Raising a lower bound with T1 and T2 operators, a few at a time: one C–O σ bond and two unpaired electrons of the triplet O[C]O

The triplet CH₂O₂ (SMILES O[C]O, with its heavy atoms numbered from the left). Bond lengths in Å: O1–C 1.34. We keep 4 electrons in 4 localized ROHF/6-31G* orbitals of the triplet, and freeze the other 20. Filled in the mean field: 1 = σ(O1–C). Half filled: 2 = sp(C), 3 = p(C). Empty: 4 = σ*(O1–C).

Let a_p and b_p remove an up and a down electron from orbital p, and E_pq = a_p†a_q + b_p†b_q. Then H = Σ h_pq E_pq + ½ Σ (pq|rs) (E_pq E_rs − δ_qr E_ps) is defined by these rounded integrals, with h_pq = h_qp and (pq|rs) = (qp|rs) = (rs|pq). Any others are set to zero. That can drop small repulsion integrals. With that and the rounding, this H is only a model of the active space. Energies are in millihartree.
h11 = −2801, h22 = −1804, h33 = −1740, h44 = −1538, h12 = −3, h13 = 11, h14 = 67, h23 = −6, h24 = 82, h34 = −7
(11|11) = 843, (11|22) = 453, (11|33) = 478, (11|44) = 703, (22|22) = 603, (22|33) = 511, (22|44) = 485, (33|33) = 561, (33|44) = 508, (44|44) = 670
(12|12) = 36, (13|13) = 28, (14|14) = 159, (23|23) = 63, (24|24) = 45, (34|34) = 33
(11|12) = −67, (11|13) = −8, (11|14) = 67, (11|23) = 4, (11|24) = −80, (22|12) = 42, (22|13) = −2, (22|14) = −58, (22|24) = 25, (22|34) = 5, (33|12) = 27, (33|13) = −2, (33|14) = −83, (33|24) = 8, (33|34) = 6, (44|12) = −36, (44|13) = −6, (44|14) = 10, (44|23) = 3, (44|24) = −35, (44|34) = 2
(12|14) = −52, (12|24) = 14, (12|34) = 3, (13|14) = −3, (13|23) = 28, (13|24) = 2, (13|34) = −26, (14|23) = 2, (14|24) = −38, (14|34) = −3, (23|34) = −18, (24|34) = 2

E₀ is the lowest energy of this finite-basis H for 4 electrons with total spin 1. ⟨H⟩ is linear in the moments γ_pq = ⟨E_pq⟩ and Γ(pq|rs) = ⟨E_pq E_rs⟩ − δ_qr γ_ps, the spin-free one- and two-electron reduced density matrices (RDMs). As H is real, we can take the state to be real, with γ_pq = γ_qp and Γ(pq|rs) = Γ(rs|pq) = Γ(qp|sr). Minimizing ⟨H⟩ over all values of the moments that meet a chosen set of necessary conditions is a semidefinite program, and gives a lower bound (the variational 2-RDM method, or bootstrap).

Our operators are the excitations E_pq, the triplet excitations M_pq = √6 b_p†a_q, the singlet pairs S_pq = b_q a_p + b_p a_q, the triplet pairs T_pq = √6 a_q a_p, the hole pairs S† and T†, and c_p = √2 a_p and c†. The square roots only clear fractions. Averaging a state over all directions of its spin leaves γ and Γ unchanged, so we always do so, for trial states too. Then γ and Γ determine the averages of our operators' products, through ⟨a_p†a_q⟩ = γ_pq/2, ⟨a_p†b_r†b_s a_q⟩ = [2Γ(pq|rs) + Γ(ps|rq)]/6 and ⟨a_p†a_r†a_s a_q⟩ = [Γ(pq|rs) − Γ(ps|rq)]/6, and the same with a and b exchanged.

The N-representability conditions that we impose are:
- Sum rules, two for the number of electrons and one for the total spin: Σ γ_pp = 4, Σ_r Γ(pq|rr) = 3γ_pq and Σ Γ(pq|qp) = −4.
- The square O†O has ⟨O†O⟩ ≥ 0 for every real combination O of the operators in a chosen basis, so that their moment matrix ⟨A†B⟩ is positive semidefinite. It has a block for each type of operator, and the constant 1 counts as type E. Complete blocks give the P (S, T), Q (S†, T†) and G (E, M) conditions.

For a cubic operator O, the three-body terms cancel in the anticommutator {O†, O} = O†O + OO†, which we take as its square. So ⟨{O†, O}⟩ ≥ 0 is one more condition on the same moments (Erdahl). Cubic operators in the basis get blocks of their own, with entries ⟨{A†, B}⟩. The blocks Ec and Ma hold the products E_pq c_r (spin 1/2) and M_pq a_r (spin 3/2), and if complete they give the T2 condition. Sc and Ta hold S_pq c_r (spin 1/2) and T_pq a_r (spin 3/2), and give T1. Not all are independent, as S_pq c_r + S_qr c_p + S_rp c_q = 0. As in the T2′ condition, block Ec can also take linear operators L′ and L″, through ⟨(O + L′)†(O + L′) + (O + L″)(O + L″)†⟩ ≥ 0. We still write this as ⟨{O†, O}⟩, counting L′ and L″ among O's terms and marking them, as in c1′ and c1″.

This H is small enough to diagonalize, so we do that first. To make a trial state, we take the main kets of the exact lowest state, and optimize and round their amplitudes. This trial state, which we don't normalize, gives an upper bound. In its kets, pq creates the singlet pair a_p†b_q† + a_q†b_p†, pp creates a_p†b_p†, and a lone p creates a_p†.
ψ = 500|11 2 3⟩ − 33|44 2 3⟩ + 14|22 3 4⟩ − 12|23 1 4⟩ − 11|44 1 3⟩ − 7|12 3 4⟩ − 3|11 3 4⟩ + 2|14 2 3⟩ + |22 1 4⟩
Its energy is U ≈ −6070.648, and its correlation energy, counted from its first ket, is 13.6. The orbitals hold 1.99, 1.00, 1.00 and 0.01 electrons. By the gap we mean U minus the lower bound, and by a gain or loss a rise or fall of the lower bound. We also use E₀ to judge our progress and decide when to stop.

We start with every linear and quadratic operator in the basis. The bound is then −6071.794.

At each step we look for single operators or small groups that would rule out the current minimizer, and shortlist them, mainly by cheap estimates that use ψ. We try each candidate by solving again, and keep the one that raises the bound most per operator. Those that we show or work through are picked afterwards: the winner, and a sample that favours large gains and violations. Choices are made before rounding, and ties or very near ties are broken arbitrarily. Gains, losses and computed bounds follow from the rounded gaps, so a very small gain or loss shows as zero. Moments, matrix entries, weights and other diagnostics are each rounded from unrounded values, so they can disagree in the last digits, or show as zero when small. Numbers are computed in floating point unless they are called proved. Proved bounds are rounded outwards, and the windows between them come from the printed numbers, as do percentages. By the minimizer we mean the optimal moments, taken near their analytic centre if they aren't unique.

The dual solution is a certificate: it writes ⟨H⟩ as the bound plus nonnegative terms, such as weighted squares. A term's slack is its value in ψ, so the slacks add up to the gap and show where the bound, or ψ, falls short. In a tight certificate, an operator's square can therefore have a large weight only if the operator nearly annihilates ψ. A certificate's split into squares isn't unique, so squares that we quote in different places can come from different splits. If a square averages to −v at the minimizer, forcing it up to zero should raise the bound by about kv²/2, where k is its stiffness. A new operator often gains more than that, since it allows other squares too. One extra solve gives the stiffness of every square: 1/k = gᵀ(∇²Φ)⁻¹g, where g is the gradient of that average with respect to the independent moments, and Φ = −μ Σ log det is the interior-point solver's barrier, summed over the blocks and scalar inequalities, at the central path's point with μ = gap/200.

Step 1. The gap is 1.146. We try 23 candidates, and show 9.
Terms with most slack, taking at most one from each block: the square of M14 − 0.14 M12 + 0.11 M44 − 0.11 M24 + … with weight 322 has 0.33; the square of S23 − 0.75 S34 + 0.36 S14 + 0.03 S13 + … with weight 25 has 0.21; the square of E34 − 0.82 E23 − 0.15 E11 + 0.31 + … with weight 30 has 0.18.
The off-diagonal moments that lower the minimizer's energy most, relative to ψ, are Γ(13|34) = 0.053 (0.036 in ψ; coefficient −52 in ⟨H⟩, counting every term with this moment), Γ(14|14) = −0.135 (−0.131 in ψ; coefficient 159 in ⟨H⟩) and Γ(12|14) = 0.034 (0.028 in ψ; coefficient −104 in ⟨H⟩).
add | lowest eigenvector of the enlarged matrix | eigenvalue −v | eigenvector's square in ψ | k | kv²/2 | gain
E24c1 | E24c1 | −0.0018 | 0.0027 | 2300 | 0.004 | 0.003
E31c1, E31c4, E34c1 | 0.7 E34c1 − 0.7 E31c4 − 0.07 E31c1 | −0.015 | 0.0028 | 3100 | 0.35 | 0.181
E34c1 | E34c1 | −0.0058 | 0.0020 | 7600 | 0.13 | 0.071
E43c3 | E43c3 | −0.00076 | 0.000004 | 17000 | 0.005 | 0.007
E43c4, E44c3 | 0.9 E43c4 + 0.4 E44c3 | −0.0054 | 0.0020 | 11000 | 0.16 | 0.087
S11c3, S13c4 | S13c4 − 0.03 S11c3 | −0.0070 | 0.0021 | 10000 | 0.25 | 0.097
S13c4, S23c1, S34c1 | 0.7 S34c1 − 0.6 S13c4 − 0.4 S23c1 | −0.014 | 0.0051 | 5000 | 0.49 | 0.261
S22c4 | S22c4 | −0.0036 | 0.0033 | 1100 | 0.007 | 0.007
S34c1 | S34c1 | −0.0065 | 0.0020 | 7600 | 0.16 | 0.091
We keep S34c1, which takes three electrons from σ(O1–C), p(C) and σ*(O1–C).

Step 2. The gap is 1.055. We try 36 candidates, and show 11.
Slack in each block or other part of the certificate, leaving out any that rounds to zero: E 0.06, M 0.45, S 0.21, S† 0.20, T† 0.10, Sc 0.04.
(a) The minimizer has Γ(23|34) = −0.001 (−0.007 in ψ; coefficient −36 in ⟨H⟩) and Γ(11|33) = 1.978 (1.989 in ψ). For A = S23c1 and B = S34c1,
⟨{A†, A}⟩ = 4 − 2γ11 − 2γ22 − 2γ33 + Γ(11|22) + Γ(11|33) + 2Γ(22|33) + 2Γ(23|32) = 0.001
⟨{A†, B}⟩ = −2γ24 + Γ(11|24) + 2Γ(23|34) + 2Γ(24|33) = 0.008, ⟨{B†, B}⟩ = 4 − 2γ11 − 2γ33 − 2γ44 + Γ(11|33) + Γ(11|44) + 2Γ(33|44) + 2Γ(34|43) = 0
So O = A − B has ⟨{O†, O}⟩ = −0.015, against 0.0075 in ψ.
Adding S23c1 would give the enlarged matrix the lowest eigenvalue −0.0077, whose eigenvector's square has stiffness 9800, which suggests a gain of 0.29. It gains 0.142.
(b) The minimizer has Γ(11|33) = 1.978 (1.989 in ψ). For A = S13c4, B = S23c1 and C = S44c3,
⟨{A†, A}⟩ = 4 − 2γ11 − 2γ33 − 2γ44 + 2Γ(11|33) + Γ(11|44) + 2Γ(13|31) + Γ(33|44) = −0.002
⟨{A†, B}⟩ = γ24 + Γ(12|41) − Γ(23|34) − Γ(24|33) = −0.005, ⟨{B†, B}⟩ = 4 − 2γ11 − 2γ22 − 2γ33 + Γ(11|22) + Γ(11|33) + 2Γ(22|33) + 2Γ(23|32) = 0.001
⟨{A†, C}⟩ = 2γ14 − 2Γ(13|34) − 2Γ(14|33) − 2Γ(14|44) = −0.11, ⟨{B†, C}⟩ = −2Γ(14|24) = −0.05, ⟨{C†, C}⟩ = 8 − 4γ33 − 8γ44 + 4Γ(33|44) + 4Γ(44|44) = 4.02
So O = A + 0.7B + 0.04C has ⟨{O†, O}⟩ = −0.014, against 0.0037 in ψ.
Adding S13c4, S23c1 and S44c3 would give eigenvalue −0.015 and stiffness 7100, so we expect 0.80. They gain 0.338, and separately they gain 0.019, 0.142 and 0.047.
Gains from other candidates: E23c1 → 0.016; E31c2 and E32c4 → 0.048; E31c4 → 0.004; E43c3 → 0.014; M12a4, M33a4 and M41a4 → 0.114; S11c3 → 0.049; S22c4 → 0.020; S24c1 → 0.014; S33c1 → 0.023.
We keep S23c1, which takes three electrons from σ(O1–C), sp(C) and p(C). The new certificate has S23c1 in the square of S34c1 − 0.75 S23c1, with weight 21, and its cross terms with S23c1 supply −32 of the coefficient −160 of Γ(11|24) in ⟨H⟩.

Step 3. The gap is 0.913. We try 32 candidates, and show 6.
The minimizer has Γ(11|33) = 1.980 (1.989 in ψ). For A = S33c1,
⟨{A†, A}⟩ = 8 − 4γ11 − 8γ33 + 4Γ(11|33) + 4Γ(33|33) = −0.0048
So O = A has ⟨{O†, O}⟩ = −0.0048, against 0.00002 in ψ.
Adding S33c1 would give eigenvalue −0.0061 and stiffness 440, so we expect 0.008. It gains 0.004.
Other candidates:
add | eigenvector | −v | in ψ | k | kv²/2 | gain
E31c1, E31c4, E34c4 | E31c4 + 0.05 E31c1 − 0.05 E34c4 | −0.0079 | 0.0015 | 5300 | 0.17 | 0.088
M12a4, M33a4, M41a4 | M41a4 + 0.04 M33a4 + 0.03 M12a4 | −0.0049 | 0.0023 | 12000 | 0.14 | 0.124
S11c3 | S34c1 − 0.2 S23c1 + 0.03 S11c3 | −0.0023 | 0.0022 | 30000 | 0.079 | 0.054
S22c4 | S22c4 − 0.05 S23c1 − 0.04 S34c1 | −0.0046 | 0.0033 | 420 | 0.004 | 0.003
S44c3 | 0.9 S34c1 − 0.5 S23c1 − 0.03 S44c3 | −0.0030 | 0.0023 | 55000 | 0.25 | 0.091
We keep S44c3, which takes three electrons from p(C) and σ*(O1–C).

Step 4. The gap is 0.822. We try 33 candidates, and show 10.
(a) For A = S22c4,
⟨{A†, A}⟩ = 8 − 8γ22 − 4γ44 + 4Γ(22|22) + 4Γ(22|44) = −0.0036
So O = A has ⟨{O†, O}⟩ = −0.0036, against 0.0033 in ψ.
Adding S22c4 would give eigenvalue −0.0036 and stiffness 420, so we expect 0.003. It gains 0.002.
(b) The minimizer has Γ(44|44) = 0.0117 (0.0096 in ψ) and Γ(13|34) = 0.052 (0.036 in ψ; coefficient −52 in ⟨H⟩). For A = M41a4, B = M12a4 and C = M33a4,
⟨{A†, A}⟩ = 3γ44 − Γ(11|44) − 2Γ(14|41) − 3Γ(44|44) = 0.0022
⟨{A†, B}⟩ = −3Γ(12|14) = −0.097, ⟨{B†, B}⟩ = 3γ11 − 2Γ(11|22) − 2Γ(11|44) − Γ(12|21) − Γ(14|41) + Γ(22|44) − Γ(24|42) = 2.99
⟨{A†, C}⟩ = −2Γ(13|34) − Γ(14|33) = −0.101, ⟨{B†, C}⟩ = −Γ(12|33) − 2Γ(13|32) = 0.00, ⟨{C†, C}⟩ = 3γ33 − 3Γ(33|33) − Γ(33|44) − 2Γ(34|43) = 2.99
So O = A + 0.03B + 0.03C has ⟨{O†, O}⟩ = −0.0043, against 0.0019 in ψ.
Adding M12a4, M33a4 and M41a4 would give eigenvalue −0.0044 and stiffness 13000, so we expect 0.13. They gain 0.105, though none of them helps alone.
(c) For A = S13c4 and B = S44c3,
⟨{A†, A}⟩ = 4 − 2γ11 − 2γ33 − 2γ44 + 2Γ(11|33) + Γ(11|44) + 2Γ(13|31) + Γ(33|44) = −0.0038
⟨{A†, B}⟩ = 2γ14 − 2Γ(13|34) − 2Γ(14|33) − 2Γ(14|44) = −0.11, ⟨{B†, B}⟩ = 8 − 4γ33 − 8γ44 + 4Γ(33|44) + 4Γ(44|44) = 4.01
So O = A + 0.03B has ⟨{O†, O}⟩ = −0.0068, against 0.0024 in ψ.
Adding S13c4 would give eigenvalue −0.0084 and stiffness 4100, so we expect 0.14. It gains 0.105.
Gains from other candidates: E23c1 → 0.000; E24c1 → 0.008; E31c1, E31c4 and E34c4 → 0.085; S11c3 → 0.033; S14c2 → 0.001; S14c3 → 0.105; S33c1 → 0.003.
We keep S13c4, which takes three electrons from σ(O1–C), p(C) and σ*(O1–C). Since S13c4 takes an electron from the nearly empty σ*(O1–C), and its adjoint puts an electron into the nearly full σ(O1–C), both nearly annihilate ψ, and its square averages to only 0.0031 there. The new certificate has S13c4 in the square of S13c4 + 0.77 S23c1 + 0.36 S34c1 + 0.03 S44c3, with weight 30, and its cross terms with S13c4 supply 47 of the coefficient 164 of γ24 in ⟨H⟩.

Step 5. The gap is 0.717. We try 33 candidates, and show 6.
For A = E12c2,
⟨{A†, A}⟩ = γ11 − Γ(11|22) + Γ(22|22) = −0.0026
So O = A has ⟨{O†, O}⟩ = −0.0026, against 0.0021 in ψ.
Adding E12c2 would give eigenvalue −0.0026 and stiffness 6700, so we expect 0.023. It gains 0.019.
Other candidates:
add | eigenvector | −v | in ψ | k | kv²/2 | gain
M12a4, M33a4, M41a4 | M41a4 + 0.03 M12a4 + 0.03 M33a4 | −0.0039 | 0.0022 | 15000 | 0.11 | 0.098
S11c3 | 0.7 S34c1 − 0.7 S13c4 − 0.2 S23c1 + 0.03 S11c3 + … | −0.0032 | 0.0019 | 23000 | 0.12 | 0.083
S12c4 | 0.9 S12c4 − 0.3 S13c4 + 0.2 S34c1 − 0.1 S23c1 + … | −0.0048 | 0.00066 | 2300 | 0.026 | 0.024
S22c4 | S22c4 + 0.07 S13c4 − 0.04 S34c1 + … | −0.013 | 0.0033 | 450 | 0.038 | 0.035
T13a4 | T13a4 | −0.00040 | 0.0030 | 16000 | 0.001 | 0.002
We keep S11c3, which takes three electrons from σ(O1–C) and p(C). To see why S13c4 and S11c3 go together, note that S13c4|23 1 4⟩ = −0.5 S11c3|11 2 3⟩ and S13c4|12 3 4⟩ = −0.5 S11c3|11 2 3⟩. In ψ, |23 1 4⟩, |12 3 4⟩ and |11 2 3⟩ have amplitudes −12, −7 and 500, so they cancel in S13c4 − 0.019 S11c3. Its square averages to 0.0018 in ψ, against 0.0031 for S13c4 alone. The new certificate has S11c3 in the square of S34c1 − 0.9 S13c4 − 0.84 S23c1 + 0.04 S11c3 + …, with weight 14, and its cross terms with S11c3 supply −1.8 of the coefficient −6 of γ12 in ⟨H⟩.

Step 6. The gap is 0.634. We try 34 candidates, and show 7.
Slack by part: E 0.04, M 0.38, S 0.04, S† 0.07, Sc 0.10.
The minimizer has Γ(12|21) = −0.999 (−0.994 in ψ; coefficient 36 in ⟨H⟩). For A = E24c1, B = E21c4 and C = E14c4,
⟨{A†, A}⟩ = 2γ22 − Γ(11|22) + Γ(11|44) + 2Γ(24|42) = −0.002
⟨{A†, B}⟩ = −γ22 − Γ(12|21) + Γ(14|41) − Γ(24|42) = 0.003, ⟨{B†, B}⟩ = 2γ22 + Γ(11|44) + 2Γ(12|21) − Γ(22|44) = −0.003
⟨{A†, C}⟩ = −2Γ(12|14) = −0.06, ⟨{B†, C}⟩ = Γ(12|14) = 0.03, ⟨{C†, C}⟩ = γ11 − Γ(11|44) + Γ(44|44) = 2.00
So O = A − 0.9B + 0.05C has ⟨{O†, O}⟩ = −0.014, against 0.0039 in ψ.
Adding E14c4, E21c4 and E24c1 would give eigenvalue −0.0082 and stiffness 2900, so we expect 0.10. They gain 0.151, and separately they gain 0.000, 0.011 and 0.017.
Other candidates:
add | eigenvector | −v | in ψ | k | kv²/2 | gain
E21c4, E24c1, E44c1 | 0.7 E24c1 − 0.7 E21c4 + 0.2 E44c1 | −0.0078 | 0.0022 | 3200 | 0.10 | 0.147
M11a3 | M11a3 | −0.0015 | 0.0028 | 9900 | 0.011 | 0.013
S22c4 | S22c4 + 0.1 S13c4 − 0.06 S34c1 + … | −0.013 | 0.0033 | 520 | 0.044 | 0.035
S23c4 | 0.6 S34c1 + 0.6 S23c4 + 0.5 S13c4 + 0.1 S23c1 + … | −0.00076 | 0.00041 | 200000 | 0.058 | 0.058
S33c1 | S33c1 + 0.06 S23c1 + … | −0.014 | 0.0001 | 530 | 0.052 | 0.034
T13a4 | T13a4 | −0.0014 | 0.0030 | 15000 | 0.015 | 0.016
We keep S23c4, which takes three electrons from sp(C), p(C) and σ*(O1–C).

Step 7. The gap is 0.576. We try 33 candidates.
Terms with most slack: the square of M14 + 0.25 M11 + 0.21 M44 − 0.16 M12 + … with weight 256 has 0.25; the square of S34c1 − 0.51 S13c4 − 0.49 S23c1 + 0.36 S23c4 + … with weight 27 has 0.08.
As a check, we then solve for each operator not yet in block Sc, with these gains: S11c2 → 0.001; S11c4 → 0.001; S12c3 → 0.062; S12c4 → 0.047; S13c2 → 0.062; S14c2 → 0.004; S14c3 → 0.000; S22c1 → 0.000; S22c3 → 0.038; S22c4 → 0.026; S24c1 → 0.023; S24c3 → 0.054; S33c1 → 0.026; S33c2 → 0.003; S33c4 → 0.003; S34c2 → 0.054; S44c1 → 0.001; S44c2 → 0.001.
The best of these is also the best of our candidates. We keep S12c3, which takes three electrons from σ(O1–C), sp(C) and p(C). Note that S23c4|23 1 4⟩ = −2 S12c3|11 2 3⟩ and S23c4|12 3 4⟩ = S12c3|11 2 3⟩. In ψ, |23 1 4⟩, |12 3 4⟩ and |11 2 3⟩ have amplitudes −12, −7 and 500, so they cancel in S23c4 − 0.034 S12c3. Its square averages to 0.0018 in ψ, against 0.0031 for S23c4 alone. The new certificate has S12c3 in the square of S34c1 + 0.86 S23c4 + 0.73 S13c4 − 0.03 S12c3 + …, with weight 51, and its cross terms with S12c3 supply 3.5 of the coefficient 16 of Γ(24|33) in ⟨H⟩.

Step 8. The gap is 0.514. We try 31 candidates, and show 9.
(a) The minimizer has Γ(22|44) = 0.0093 (0.0110 in ψ) and γ44 = 0.0118 (0.0112 in ψ). For A = S22c4,
⟨{A†, A}⟩ = 8 − 8γ22 − 4γ44 + 4Γ(22|22) + 4Γ(22|44) = −0.008
So O = A has ⟨{O†, O}⟩ = −0.0080, against 0.0033 in ψ.
Adding S22c4 would give eigenvalue −0.011 and stiffness 600, so we expect 0.036. It gains 0.025.
(b) For A = S12c4,
⟨{A†, A}⟩ = 4 − 2γ11 − 2γ22 − 2γ44 + 2Γ(11|22) + Γ(11|44) + 2Γ(12|21) + Γ(22|44) = −0.0050
So O = A has ⟨{O†, O}⟩ = −0.0050, against less than 0.00001 in ψ.
Adding S12c4 would give eigenvalue −0.0071 and stiffness 2300, so we expect 0.058. It gains 0.060.
Gains from other candidates: E12c2 → 0.007; E21c4, E24c1 and E44c1 → 0.137; E21c4, E24c1 and c1″ → 0.129; M11a3 → 0.007; M31a4 → 0.002; S33c1 → 0.025; T13a4 → 0.009.
We keep S12c4, which takes three electrons from σ(O1–C), sp(C) and σ*(O1–C). Since S12c4 takes an electron from the nearly empty σ*(O1–C), and its adjoint puts an electron into the nearly full σ(O1–C), both nearly annihilate ψ, and its square averages to about 0 there. The new certificate has S12c4 in the square of S12c4 − 0.06 S13c4 + 0.05 S23c4 + …, with weight 18.

Step 9. The gap is 0.454. We try 24 candidates, and show 9.
Off the diagonal, the energy is lowered most by Γ(13|34) = 0.043 (0.036 in ψ; coefficient −52 in ⟨H⟩), Γ(12|14) = 0.0316 (0.0282 in ψ; coefficient −104 in ⟨H⟩) and Γ(11|12) = 0.0019 (0.0000 in ψ; coefficient −134 in ⟨H⟩).
The minimizer has Γ(22|24) = −0.0005 (−0.0018 in ψ; coefficient 50 in ⟨H⟩) and Γ(13|42) = 0.0023 (0.0000 in ψ; coefficient 4 in ⟨H⟩). For A = S24c1, B = S22c1 and C = S22c3,
⟨{A†, A}⟩ = 4 − 2γ11 − 2γ22 − 2γ44 + Γ(11|22) + Γ(11|44) + 2Γ(22|44) + 2Γ(24|42) = −0.005
⟨{A†, B}⟩ = −4γ24 + 2Γ(11|24) + 4Γ(22|24) = 0.005, ⟨{B†, B}⟩ = 8 − 4γ11 − 8γ22 + 4Γ(11|22) + 4Γ(22|22) = 0.003
⟨{A†, C}⟩ = 2Γ(13|42) = 0.005, ⟨{B†, C}⟩ = −4γ13 + 4Γ(13|22) = −0.004, ⟨{C†, C}⟩ = 8 − 8γ22 − 4γ33 + 4Γ(22|22) + 4Γ(22|33) = 0.002
So O = A − 0.6B − 0.6C has ⟨{O†, O}⟩ = −0.018, against 0.0025 in ψ.
Adding S22c1, S22c3 and S24c1 would give eigenvalue −0.013 and stiffness 460, so we expect 0.039. They gain 0.171, and separately they gain 0.029, 0.030 and 0.088.
Other candidates:
add | eigenvector | −v | in ψ | k | kv²/2 | gain
E14c4, E24c1 | E24c1 + 0.03 E14c4 | −0.0055 | 0.0011 | 5900 | 0.089 | 0.097
E43c3 | E43c3 | −0.00045 | 0.000004 | 7600 | 0.001 | 0.001
S14c2 | 0.7 S12c4 + 0.7 S14c2 − 0.1 S23c4 − 0.09 S34c1 + … | −0.0024 | 0.00005 | 24000 | 0.069 | 0.088
S22c1 | 0.8 S12c4 + 0.5 S22c1 − 0.3 S23c4 − 0.05 S34c1 + … | −0.0019 | 0.00061 | 5800 | 0.010 | 0.029
S22c1, S24c1 | 0.8 S24c1 − 0.4 S22c1 − 0.4 S12c4 + 0.1 S23c4 + … | −0.0090 | 0.00027 | 3700 | 0.15 | 0.158
S24c1 | 0.9 S24c1 − 0.4 S12c4 + 0.06 S23c4 + 0.05 S34c1 + … | −0.0060 | 0.00008 | 4200 | 0.076 | 0.088
S33c2 | 0.7 S33c2 + 0.5 S34c1 − 0.5 S13c4 − 0.1 S23c1 + … | −0.0066 | 0.00059 | 320 | 0.007 | 0.004
S44c1 | 0.7 S12c4 − 0.7 S44c1 + 0.2 S13c4 − 0.2 S34c1 + … | −0.0019 | 0.00093 | 8700 | 0.016 | 0.034
We keep S14c2, which takes three electrons from σ(O1–C), sp(C) and σ*(O1–C).

Step 10. The gap is 0.366. We try 23 candidates, and show 9.
(a) The minimizer has Γ(22|22) = 0.0005 (0.0016 in ψ) and Γ(12|14) = 0.032 (0.028 in ψ; coefficient −104 in ⟨H⟩). For A = E12c2 and B = E42c1,
⟨{A†, A}⟩ = γ11 − Γ(11|22) + Γ(22|22) = 0.0000
⟨{A†, B}⟩ = −2Γ(12|14) = −0.065, ⟨{B†, B}⟩ = 2γ44 + Γ(11|22) − Γ(11|44) + 2Γ(24|42) = 2.00
So O = A + 0.03B has ⟨{O†, O}⟩ = −0.0021, against 0.00053 in ψ.
Adding E12c2 and E42c1 would give eigenvalue −0.0021 and stiffness 15000, so we expect 0.033. They gain 0.026, though neither helps alone.
(b) The minimizer has Γ(22|24) = −0.0007 (−0.0018 in ψ; coefficient 50 in ⟨H⟩) and Γ(11|23) = −0.0018 (−0.0001 in ψ; coefficient 8 in ⟨H⟩). For A = S12c4, B = S22c1 and C = S23c1,
⟨{A†, A}⟩ = 4 − 2γ11 − 2γ22 − 2γ44 + 2Γ(11|22) + Γ(11|44) + 2Γ(12|21) + Γ(22|44) = 0.0002
⟨{A†, B}⟩ = 2γ24 + 2Γ(12|41) − 2Γ(22|24) = −0.0034, ⟨{B†, B}⟩ = 8 − 4γ11 − 8γ22 + 4Γ(11|22) + 4Γ(22|22) = 0.004
⟨{A†, C}⟩ = γ34 + Γ(13|41) − Γ(22|34) − Γ(23|42) = −0.0003, ⟨{B†, C}⟩ = −4γ23 + 2Γ(11|23) + 4Γ(22|23) = −0.0037, ⟨{C†, C}⟩ = 4 − 2γ11 − 2γ22 − 2γ33 + Γ(11|22) + Γ(11|33) + 2Γ(22|33) + 2Γ(23|32) = 0.003
So O = A + 0.8B + 0.6C has ⟨{O†, O}⟩ = −0.0055, against 0.0021 in ψ.
Adding S22c1 would give eigenvalue −0.0034 and stiffness 1600, so we expect 0.009. It gains 0.070.
Gains from other candidates: E14c4 and E24c1 → 0.012; S11c4 → 0.019; S22c4 → 0.013; S24c3 → 0.047; S33c1 → 0.017; S34c2 → 0.047; S44c1 → 0.039.
We keep S22c1, which takes three electrons from σ(O1–C) and sp(C).

Step 11. The gap is 0.296. We try 22 candidates, and show 10.
Terms with most slack: the square of M14 + 0.15 M11 − 0.12 M12 + 0.08 M44 + … with weight 288 has 0.12; the square of S34c1 + 0.53 S23c4 − 0.44 S13c4 − 0.19 S23c1 + … with weight 52 has 0.09.
(a) The minimizer has Γ(12|43) = −0.0011 (0.0000 in ψ; coefficient 6 in ⟨H⟩). For A = S33c2 and B = S34c1,
⟨{A†, A}⟩ = 8 − 4γ22 − 8γ33 + 4Γ(22|33) + 4Γ(33|33) = −0.0002
⟨{A†, B}⟩ = 2Γ(12|43) = −0.0023, ⟨{B†, B}⟩ = 4 − 2γ11 − 2γ33 − 2γ44 + Γ(11|33) + Γ(11|44) + 2Γ(33|44) + 2Γ(34|43) = 0.0024
So O = A + 0.6B has ⟨{O†, O}⟩ = −0.0021, against 0.00074 in ψ.
Adding S33c2 would give eigenvalue −0.0032 and stiffness 360, so we expect 0.002. It gains 0.004.
(b) The minimizer has Γ(33|44) = 0.0131 (0.0112 in ψ). For A = E43c3,
⟨{A†, A}⟩ = γ44 + Γ(33|33) − Γ(33|44) = −0.0014
So O = A has ⟨{O†, O}⟩ = −0.0014, against less than 0.00001 in ψ.
Adding E43c3 would give eigenvalue −0.0014 and stiffness 21000, so we expect 0.021. It gains 0.016.
(c) The minimizer has Γ(23|34) = −0.0050 (−0.0066 in ψ; coefficient −36 in ⟨H⟩) and γ24 = 0.0030 (0.0040 in ψ; coefficient 164 in ⟨H⟩). For A = S23c1, B = S13c4, C = S24c3 and D = S44c3,
⟨{A†, A}⟩ = 4 − 2γ11 − 2γ22 − 2γ33 + Γ(11|22) + Γ(11|33) + 2Γ(22|33) + 2Γ(23|32) = 0.00253
⟨{A†, B}⟩ = γ24 + Γ(12|41) − Γ(23|34) − Γ(24|33) = 0.00013, ⟨{B†, B}⟩ = 4 − 2γ11 − 2γ33 − 2γ44 + 2Γ(11|33) + Γ(11|44) + 2Γ(13|31) + Γ(33|44) = 0.00330
⟨{A†, C}⟩ = γ14 − Γ(12|24) + Γ(13|34) − Γ(14|22) = 0.0419, ⟨{B†, C}⟩ = γ12 − Γ(12|33) − Γ(12|44) − Γ(13|32) − Γ(14|42) = 0.0011, ⟨{C†, C}⟩ = 4 − 2γ22 − 2γ33 − 2γ44 + Γ(22|33) + 2Γ(22|44) + 2Γ(24|42) + Γ(33|44) = 0.999
⟨{A†, D}⟩ = −2Γ(14|24) = −0.0469, ⟨{B†, D}⟩ = 2γ14 − 2Γ(13|34) − 2Γ(14|33) − 2Γ(14|44) = −0.0812, ⟨{C†, D}⟩ = −4γ24 + 2Γ(24|33) + 4Γ(24|44) = −0.015, ⟨{D†, D}⟩ = 8 − 4γ33 − 8γ44 + 4Γ(33|44) + 4Γ(44|44) = 4.00
So O = A + 0.5B − 0.04C + 0.02D has ⟨{O†, O}⟩ = −0.00019, against 0.0014 in ψ.
Adding S24c3 would give eigenvalue −0.00045 and stiffness 120000, so we expect 0.012. It gains 0.037.
Gains from other candidates: E12c2 and E42c1 → 0.012; E31c2 and E32c4 → 0.002; S11c2 → 0.003; S22c4 → 0.012; S33c1 → 0.022; S34c2 → 0.037; S44c1 → 0.008.
We keep S24c3, which takes three electrons from sp(C), p(C) and σ*(O1–C).

In tables, O combines the new operators, and perhaps some already in the basis, so that its square has a negative average at the minimizer.

Steps 12 to 16, showing only what we keep:
step | gap | add | O | ⟨{O†, O}⟩ | in ψ | gain
12 | 0.259 | S33c1 | S33c1 | −0.0045 | 0.00002 | 0.021
13 | 0.238 | S22c3 | S12c4 + 0.4 S22c3 | −0.00083 | 0.00083 | 0.015
14 | 0.223 | S11c4, S44c2 | S11c4 + 0.9 S22c1 + 0.05 S44c2 | −0.0033 | 0.00006 | 0.073
15 | 0.150 | S11c2, S44c1 | S44c1 + 0.02 S11c2 | −0.00085 | 0.000023 | 0.048
16 | 0.102 | S22c4 | S22c4 + 0.8 S12c4 + 0.2 S22c1 + 0.03 S11c2 | −0.00036 | 0.000036 | 0.006

With 18 operators added, the bound is −6070.744 and the gap is 0.096. We stop here, because little is left to gain in this way.

To judge what completing one block would gain, we can add up kv²/2 over the negative eigenvectors that it would have at the last minimizer:
block | lowest eigenvalue | Σ kv²/2 | gain
Ec | −0.0010 | 0.24 | 0.070
Ma | 0.0009 | 0 | 0.000
Sc | −0.00011 | <0.001 | 0.000
Ta | 0.0023 | 0 | 0.000
Completing every cubic block would leave a gap of 0.026.

To see which of the first 15 choices still matter, we take each out of the final basis in turn:
operators | gain when added | loss if removed now
S34c1 | 0.091 | 0.285
S23c1 | 0.142 | 0.009
S44c3 | 0.091 | 0.056
S13c4 | 0.105 | 0.194
S11c3 | 0.083 | 0.049
S23c4 | 0.058 | 0.012
S12c3 | 0.062 | 0.011
S12c4 | 0.060 | 0.135
S14c2 | 0.088 | 0.113
S22c1 | 0.070 | 0.016
S24c3 | 0.037 | 0.009
S33c1 | 0.021 | 0.011
S22c3 | 0.015 | 0.004
S11c4, S44c2 | 0.073 | 0.050
S11c2, S44c1 | 0.048 | 0.048

Call an orbital full if it holds over 1.5 electrons in ψ, empty if under 0.5, and otherwise half-full. This is what the bound loses when a whole class of operators is taken out of the basis, leaving aside the constant and any linear operators:
block | takes electrons from | puts them into | operators | loss
Sc | full, full, half-full | – | 2 | 0.089
Sc | empty, full, full | – | 1 | 0.027
Sc | full, half-full, half-full | – | 4 | 0.102
Sc | empty, full, half-full | – | 4 | 0.742
Sc | half-full, half-full, half-full | – | 1 | 0.004
Sc | empty, half-full, half-full | – | 3 | 0.089
Sc | empty, empty, full | – | 1 | 0.045
Sc | empty, empty, half-full | – | 2 | 0.140

A cheaper search takes the candidate with the highest score per operator at each step, without trying the others. Let −v be the lowest eigenvalue that the candidate's block would have at the minimizer, and s the average in ψ of that eigenvector's square. To offset the factors √6, we divide the violations in blocks Ma and Ta by 1.5 before comparing them. From the same start, each score picks up to 13 operators, and stops sooner if it finds no candidate that fits. These are its picks, and the gap after each:
By the violation v: S34c1 → 1.055; S33c1 → 1.032; S23c1 → 0.909; S13c4 → 0.854; S44c3 → 0.683; S24c1 → 0.619; S12c4 → 0.577; S22c1 → 0.525; S33c2 → 0.520; S11c3 → 0.396; S22c4 → 0.368; S11c2 → 0.346; S44c1 → 0.308.
By the relative violation v/(v + s): S33c1 → 1.129; S33c4 → 1.119; S12c4 → 1.113; S33c2 → 1.098; S24c1 → 1.079; S34c1 → 0.958; S23c1 → 0.834; S11c4 → 0.819; S44c2 → 0.698; S22c4 → 0.684; S11c2 → 0.671; S44c1 → 0.538; S22c1 → 0.482.
By their product v²/(v + s): S34c1 → 1.055; S33c1 → 1.032; S24c1 → 1.003; S11c3, S13c4 and S44c3 → 0.755; S23c1 → 0.527; S12c4 → 0.467; S22c1 → 0.400; S33c2 → 0.396; S11c4 and S44c2 → 0.267; S24c3 → 0.200.
By the estimate kv²/2, capped at gap × v/(v + s): S34c1 → 1.055; S23c1 → 0.913; S44c3 → 0.822; S14c3 → 0.717; S11c3 → 0.634; S23c4 → 0.576; S12c4 → 0.529; S22c1 and S24c1 → 0.386; S12c3 → 0.296; S33c1 → 0.274; S33c2 → 0.250; S44c2 → 0.233.
The search above left 0.223 after 13 operators.

The sum-of-squares certificate for the conditions that we chose, rounded to rational numbers and verified in exact arithmetic, proves E₀ ≥ −6070.744. These are some of its main squares:
weight | operator | slack
388 | M14 − 0.07 M41 + 0.03 M21 + 0.03 M33 + … | 0.036
134 | S14c2 − 0.4 S11c4 + 0.3 S12c4 + 0.07 S33c1 + … | 0.001
92 | S34c1 + 0.57 S23c4 + 0.57 S13c4 + 0.23 S23c1 + … | 0.016
74 | S44c1 − 0.36 S11c4 + 0.36 S22c4 + 0.14 S12c4 + … | 0.003
60 | S13c4 + 0.38 S23c1 + 0.28 S23c4 − 0.1 S22c3 + … | 0.032
55 | S11c4 − 0.44 S12c4 + 0.28 S22c1 − 0.06 S22c4 + … | 0.002
Note that M14|44 2 3⟩ = −M41|11 2 3⟩. These kets have amplitudes −33 and 500 in ψ, so they cancel in M14 − 0.066 M41. Its square averages to 0.0053 in ψ, against 0.031 for M14 alone.

With the trial state, we have proved −6070.744 ≤ E₀ ≤ −6070.647, a window of 0.097, or 0.71% of ψ's correlation energy. Our earlier diagonalization gave E₀ ≈ −6070.673, so the lower bound is off by 0.071 and the upper by 0.026.